Casimir inequalities for the spin-1 Heisenberg cross-coupled ladder

Each cell n ∈ ℤ has spins aₙ and bₙ of length 1 (ħ = 1), and

H = Σₙ [aₙ·aₙ₊₁ + bₙ·bₙ₊₁ + aₙ·bₙ + aₙ·bₙ₊₁ + bₙ·aₙ₊₁].

Bound the ground-state energy per cell, e, in exact rationals by adding angular momenta.

Bounds are rounded outwards (lower ones down, upper ones up), but a fraction's decimal after ≈ is rounded to the nearest. The gap and percentages come from the printed bounds, and the one after “at most” is rounded up.

Averaged over n, let x = ⟨aₙ·aₙ₊₁ + bₙ·bₙ₊₁⟩/2, y = ⟨aₙ·bₙ⟩ and z = ⟨aₙ·bₙ₊₁ + bₙ·aₙ₊₁⟩/2, so that e = 2x + y + 2z. A block here is two groups of spins, with one coupling inside each and one between them. The pairs in a group of total length A add up to [A(A + 1) − Σs(s + 1)]/2, and groups of lengths A ≥ B have a scalar product in [−B(A + 1), AB]. A block's lowest level, averaged over its images under the lattice's symmetries, is a linear inequality on the means, and a linear program combines these.

Single bonds give x ≥ −2, y ≥ −2 and z ≥ −2, so e ≥ −4 − 2 − 4 = −10.

Blocks of three spins:
- With a₁ + b₁ of length 0, 1 or 2, 2 a₂·(a₁ + b₁) + a₁·b₁ is at least 0 − 2 = −2, −4 − 1 = −5 or −6 + 1 = −5, so 2x + y + 2z ≥ −5 (the last optimum had −10).
Then e = (2x + y + 2z) ≥ −5. An optimal point is x = −3/2, y = 0, z = −1.

Blocks of four spins:
- (a₁ + b₁ + a₂ + b₂)² ≥ 0 puts its six pairs' sum at or above (0 − 4×2)/2, so x + y + z ≥ −2 (was −5/2).
- a₂·(a₁ + b₁ + a₃) ≥ −1×(3 + 1), so 2x + z ≥ −4.
- b₂·(a₁ + b₁ + a₃) ≥ −1×(3 + 1), so x + 2z ≥ −4.
Then e = (x + y + z) + (1/3)(2x + z) + (1/3)(x + 2z) ≥ −2 − 4/3 − 4/3 = −14/3 ≈ −4.6667. An optimal point is x = −4/3, y = 2/3, z = −4/3.

Blocks of five spins:
- With a₂ + b₂ of length 0, 1 or 2, (a₂ + b₂)·(a₁ + b₁ + a₃) + 2 a₂·b₂ is at least 0 − 4 = −4, −4 − 2 = −6 or −8 + 2 = −6, so 3x + 2y + 3z ≥ −6 (was −20/3).
- a₂·(a₁ + b₁ + a₃ + b₃) ≥ −1×(4 + 1), so x + z ≥ −5/2 (was −8/3).
Then e = (1/2)(3x + 2y + 3z) + (1/2)(x + z) ≥ −3 − 5/4 = −17/4 = −4.25. An optimal point is x = −1, y = 3/4, z = −3/2.

Blocks of six spins:
- With a₂ + b₂ of length 0, 1 or 2, 2 (a₂ + b₂)·(a₁ + b₁ + a₃ + b₃) + 5 a₂·b₂ is at least 0 − 10 = −10, −10 − 5 = −15 or −20 + 5 = −15, so 8x + 5y + 8z ≥ −15 (was −65/4).
Then e = (1/5)(8x + 5y + 8z) + (2/5)(x + z) ≥ −3 − 1 = −4. An optimal point is x = −3/2, y = 1, z = −1.

All two-group blocks of up to six among seven consecutive spins (ordered a₁, b₁, a₂, …), with 7 unknowns, stay at −4.

From above, take products of blocks in which two groups at full length are coupled to their least total spin. The projection theorem gives the moments, and a bond between blocks has their product. Periods of 1, 2, 3 and 4 cells were searched.
- Single spins, repeated every two cells: point a₁, b₁ up and a₂, b₂ down. Then x = −1, y = 1 and z = −1, so e ≤ −3.
- Pairs: nothing lower was found.
- Up to four spins, repeated every four cells: couple a₁ + b₁ + a₃ (spin 3) with a₂ to total spin 2, pointing up, so that, for example, ⟨a₁·a₂⟩ = −4/3, ⟨aᶻ₁⟩ = 8/9 and ⟨aᶻ₂⟩ = −2/3; likewise b₂ + a₄ + b₄ with b₃, pointing down. Then x = (−4×4/3 − 4×64/81)/8 = −86/81, y = (2×1 + 2×16/27)/4 = 43/54 and z = (−2×4/3 − 5×64/81 − 4/9)/8 = −143/162, so e ≤ −167/54 ≈ −3.0926.

Numerically, locally translation-invariant density matrices on 7 spins certify e ≥ −4.00001 (0.6 s for the best cluster tried), and a matrix-product state of bond dimension 32 certifies e ≤ −3.760 (2 s). The gap between the rational bounds −4 and −167/54 is 0.907, about 24% of |e| ≈ 3.760. By the numerical bounds, the rational lower bound's own error is at most 27% of that gap.

The matrix-product state has x = −1.190, y = 1.000 and z = −1.190 (uncertified). Its excess over −4, which includes its own error, is the sum of each inequality's slack times its multiplier:

inequality | slack | multiplier | product
8x + 5y + 8z ≥ −15 | 0.960 | 1/5 | 0.192
x + z ≥ −5/2 | 0.120 | 2/5 | 0.048

These products, from the rounded means, add up to 0.240.

With coupling J on the z bonds, e = 2x + y + 2Jz. Other blocks then matter too:
- a₂·(a₁ + a₃) ≥ −1×(2 + 1), so x ≥ −3/2.
- a₂·(a₁ + b₂ + a₃) ≥ −1×(3 + 1), so 2x + y ≥ −4.
- b₂·(a₁ + a₃) ≥ −1×(2 + 1), so z ≥ −3/2.

J | optimal x, y, z | e ≥
0 to 1/2 | −3/2, −1, 1/2 | −4 + J
1/2 to 4/5 | −3/2, −1/3, −1/6 | −10/3 − (1/3)J
4/5 to 1 | −3/2, 1, −1 | −2 − 2J
1 to 4 | −1, 1, −3/2 | −1 − 3J